Quantum free energy of a quartic double well at T = 1

With ħ and Boltzmann's constant 1, H = p²/2 + V on the whole line, and V = x⁴ − 3x². Bound F = −T ln Z, where Z = tr e^(−H/T).

Bounds are rounded outwards (lower ones down, upper ones up), and the gaps between them come from the printed numbers, unless stated otherwise.

Take a Gaussian state centred at 0 with variances 2/3 in x and 6/5 in p. By Wick, ⟨x⁴⟩ = 4/3 and ⟨x²⟩ = 2/3, so ⟨H⟩ = 3/5 + 4/3 − 2 = −1/15. The variances' product is (n + ½)² = 4/5, and that Bose occupation n gives the entropy S = (n + 1)ln(n + 1) − n ln n ≈ 0.8306. Any state has ⟨H⟩ − TS ≥ F (Gibbs–Bogoliubov), so F ≤ −0.8972.

Oscillator states |n⟩ of frequency 4/3 have ⟨H⟩ = (27/32)n² − (71/96)n − 71/192, whose lowest values are −0.370, −0.266, 1.526, 5.005, 10.172. By Peierls's inequality their Boltzmann factors sum to at most Z, so all those with n ≤ 39 together give F ≤ −1.0905.

From below, V = (1/3)x² − 25/9 + P with P = (x² − 5/3)² ≥ 0. Dropping P lowers every level, and leaves a harmonic well with floor −25/9 and ω² = 2/3. The floor plus T ln(2 sinh(ω/2T)), about −2.7778 − 0.1751, gives F ≥ −2.9529.

Golden–Thompson, tr e^(A+B) ≤ tr e^A e^B, puts F above its classical value: Z ≤ √(T/2π) ∫e^(−V/T). The first factor is 0.39894, and interval arithmetic puts the integral at most 15.36, so F ≥ −1.8129. Keeping ω²x²/2 with the kinetic energy, for ω = 1, Mehler's kernel gives Z ≤ √(ω/(2π sinh(ω/T))) ∫exp((κx² − V)/T) with κ = ω²/2 − Tω tanh(ω/2T) ≈ 0.03788. The first factor is 0.3680, and with κ unrounded the integral is at most 16.137, so F ≥ −1.7815.

Jensen's inequality for paths about their centroid (Feynman–Hibbs) smears V with variance 1/(12T) = 1/12 into x⁴ − (5/2)x² − 11/48. The same formula then bounds Z from below, with an integral of at least 10.776, so F ≤ −1.4583. Binding paths to their centroid with frequency ω = 8/3 (Feynman–Kleinert) cuts the variance to v = (T/ω²)(u coth u − 1) ≈ 0.074877, where u = ω/2T, and adds T ln(sinh u/u) − ω²v/2 ≈ 0.01426. The potential is then about x⁴ − 2.551x² − 0.1936. Unrounded, it gives an integral of at least 10.972, so F ≤ −1.4764.

Another split, picked for its gap in a larger basis, is V = 4x² − 49/4 + P with P = (x² − 7/2)². Now keep P, and let Π project on the harmonic well's lowest states. The levels of ΠHΠ bound F from above. Replacing P by the smaller PΠ(ΠPΠ)⁻¹ΠP (Bazley–Fox) bounds it from below, and changes only finitely many harmonic levels, so the rest sum exactly. Gaps are relative to the estimated mean energy above V's minimum, Δ ≈ 1.66.
states | F ≥ | F ≤ | gap/Δ | time
2 | −5.471 | −0.123 | 322% | <0.01 s
4 | −1.965 | −1.157 | 49% | <0.01 s
6 | −1.504 | −1.471 | 2.0% | <0.01 s
8 | −1.4958 | −1.4889 | 0.42% | <0.01 s
12 | −1.49428 | −1.49409 | 0.011% | <0.01 s
16 | −1.4942374 | −1.4942322 | 0.00031% | <0.01 s
24 | −1.4942365 | −1.4942364 | 6.0×10⁻⁶% | <0.01 s
With 8 states the first levels lie in [−0.896, −0.890], [−0.544, −0.537], [1.40, 1.43], [3.16, 3.22], [5.40, 5.50]. With the first split, 12 states would leave an unrounded gap of 3.5% of Δ. That split's harmonic bound beats the first row's lower bound.

These are the bounds on F over a range of temperatures, with each simple method's parameters chosen anew.
T | harmonic: F ≥ | classical: F ≥ | Mehler: F ≥ | 24 states | Gaussian: F ≤ | Peierls: F ≤ | Hibbs: F ≤ | Kleinert: F ≤
4 | −8.139 | −5.719 | −5.690 | [−5.620, −5.619] | −4.781 | −5.148 | −5.617 | −5.618
2 | −4.429 | −2.770 | −2.737 | [−2.598, −2.597] | −1.909 | −2.177 | −2.590 | −2.593
1 | −2.953 | −1.813 | −1.782 | [−1.495, −1.494] | −0.897 | −1.090 | −1.458 | −1.476
1/2 | −2.410 | −1.658 | −1.627 | [−1.099, −1.098] | −0.670 | −0.694 | −0.956 | −1.047
1/4 | −2.226 | −1.773 | −1.742 | [−0.950, −0.949] | −0.668 | −0.669 | −0.596 | −0.852